³⁴P in the d5/2–s1/2–d3/2 shell model with pairing and quadrupole forces, spin 0

³⁴P is modelled as seven protons and eleven neutrons outside an inert ¹⁶O core, in the finite basis of the orbits 0d5/2, 1s1/2 and 0d3/2 at ε = 0, 0.9 and 5.1 MeV. They interact only through isovector pairing of time-reversed states, with G = 0.5 MeV (so that a J = 0 pair in one orbit gains (j + ½)G), and the force −0.2 MeV·(r₁r₂/b²)² P₂(cos θ₁₂) between distinct nucleons, for oscillator orbitals of length b. Bound E, the lowest of the 68 levels with spin I = 0.

After allowing for any numerical error, bounds are rounded outwards (lower ones down, upper ones up). Gaps come from the printed numbers.

Diagonal elements of the interaction V, in MeV:
d5/2–d5/2, J = 0…5: −2.06, −0.37, −0.06, 0.23, 0.28, −0.20
d5/2–s1/2, J = 2, 3: 0.08, −0.40 (T = 0) and −0.08, 0.40 (T = 1)
d5/2–d3/2, J = 1…4: −0.43, 0.15, 0.22, −0.20 (T = 0) and −0.35, −0.04, 0.40, −0.08 (T = 1)
s1/2–s1/2, J = 0, 1: −0.50, 0
s1/2–d3/2, J = 1, 2: −0.40, −0.08 (T = 0) and 0.40, 0.08 (T = 1)
d3/2–d3/2, J = 0…3: −1.49, −0.10, 0.29, −0.10
Between J = 0 pairs in d5/2, s1/2, d3/2, V ≈ [−2.06, −1.56, −1.40; −1.56, −0.50, −1.27; −1.40, −1.27, −1.49].

Average over all determinants of protons (d5/2)⁶ (s1/2)¹, neutrons (d5/2)⁶ (s1/2)² (d3/2)³. Pair counts times means of the unrounded V, isospin 0 then 1, are 21·(−0.080) + 45·0.012 for d5/2–d5/2, 9·(−0.200) + 27·0.200 for d5/2–s1/2, 9·(−0.035) + 27·0.035 for d5/2–d3/2, 1.5·0 + 1.5·(−0.500) for s1/2–s1/2, 1.5·(−0.200) + 7.5·0.200 for s1/2–d3/2 and 3·(−0.003) for d3/2–d3/2. With Σε = 18, this centroid, taken without regard to spin, is 21.53.

H is the sum over 153 pairs of V + (ε₁ + ε₂)/17, whose lowest eigenvalues, with their (J, T), are at least −4.080 (0, 1), −1.135 (1, 0), −0.854 (3, 0), −0.762 (2, 1), −0.680 (2, 0), −0.581 (1, 0), −0.201 (5, 0) and −0.175 (2, 1). So E ≥ 153·(−4.080) ≥ −624.24. By Yang's bound one pair state holds at most 18·8/(2·24) = 3 pairs, so filling the multiplets gives E ≥ 9·(−4.080) + 9·(−1.135) + 21·(−0.854) + 45·(−0.762) + 15·(−0.680) + 9·(−0.581) + 33·(−0.201) + 12·(−0.175) ≥ −123.33.

Minimizing ⟨H⟩ over two-body density matrices that obey necessary conditions gives a lower bound. Coupled to good angular momentum, the matrix has 63 entries, with ⟨I²⟩ = 0 and ⟨T²⟩ ≥ 6. D, Q and G require ⟨O†O⟩ ≥ 0 for O = aa, a†a† and a†a, and T1 and T2 require ⟨O†O + OO†⟩ ≥ 0 for a†a†a† and a†a†a, in blocks labelled by the rank and isospin of O. Where a row's optimum clearly violates a block not yet imposed, one is named. The last row gives up isospin averaging, to fix exactly Z = 7 valence protons.
conditions | blocks, largest size | E ≥ | gap | violated eigenvalue | time
D | 10, 5 | −371.93 | 9242% | G(1, 0): −25 | 20 ms
DQ | 20, 5 | −8.35 | 727% | G(1, 0): −1.3 | 30 ms
DG | 22, 8 | 12.48 | 239% | Q(1, 0): −0.24 | 60 ms
DQG | 32, 8 | 16.16 | 153% | T2(3/2, 1/2): −0.11 | 80 ms
+T1 | 45, 22 | 16.47 | 146% | T2(3/2, 1/2): −0.051 | 0.1 s
+T2 | 60, 66 | 17.12 | 131% | – | 0.9 s
+sharp Z | 64, 130 | 19.92 | 65% | – | 19 s
From above, diagonalization (1,290 states, 1 s) gives 22.70. So 19.92 ≤ E ≤ 22.70 MeV, with the lower bound from the +sharp Z row, whose own certificate isn't printed. Gaps to that upper bound are shares of 4.27 MeV, the depth of V's lowest eigenvalue.

In the trial state, the DQG certificate's squares make up its gap of 6.54 MeV (G 77%, Q 21%, D 2%). Of its 12 G blocks, these matter most. Listed, from unrounded values, are the lowest eigenvalue at the DQ optimum, the MeV lost if the block is dropped, its squares' value in the trial state, and the main transitions in its leading square (where that is well determined).
block | eigenvalue | loss | value | transitions
(1, 0) | −1.33 | 3.6 | 1.73 | –
(3, 0) | −1.16 | 1.0 | 0.42 | 86% d3/2→d3/2, 14% d5/2→d5/2
(2, 0) | −1.24 | 1.0 | 2.44 | 64% d3/2→d5/2, 11% d3/2→s1/2, 6% d3/2→d3/2
(4, 0) | −0.36 | 0.23 | 0.40 | 95% d3/2→d5/2, 5% d5/2→d3/2
(5, 0) | −0.07 | 0.0051 | 0.01 | 100% d5/2→d5/2

The orbits' occupations (uncertified), and the number of pairs in the fullest J = 0 isotriplet:
optimum | d5/2 | s1/2 | d3/2 | pairs
DQ | 9.96 | 2.67 | 5.37 | 11.92
DQG | 11.17 | 3.28 | 3.55 | 3.48
+T1 | 11.03 | 3.32 | 3.65 | 3.52
+T2 | 11.37 | 3.43 | 3.20 | 3.25
diagonalization | 11.36 | 2.54 | 4.09 | 3.05

The lowest level of each of these spins, with the same H, has these two lower bounds and upper bound:
I | DQG | +T2, proton number fixed exactly | E ≤
0 | 16.16 | 19.92 | 22.70
1 | 16.36 | 19.18 | 20.81
2 | 16.81 | 19.37 | 20.78
3 | 17.53 | 20.11 | 22.17
4 | 18.59 | 21.20 | 21.71
5 | 19.98 | 22.87 | 25.70
6 | 21.69 | 25.10 | 26.86
These figures can't order I = 0, 1 or 3 against I = 2. Above the I = 2 level, I = 4 lies at 0.42 to 2.34, I = 5 lies at 2.09 to 6.33 and I = 6 lies at 4.32 to 7.49 MeV.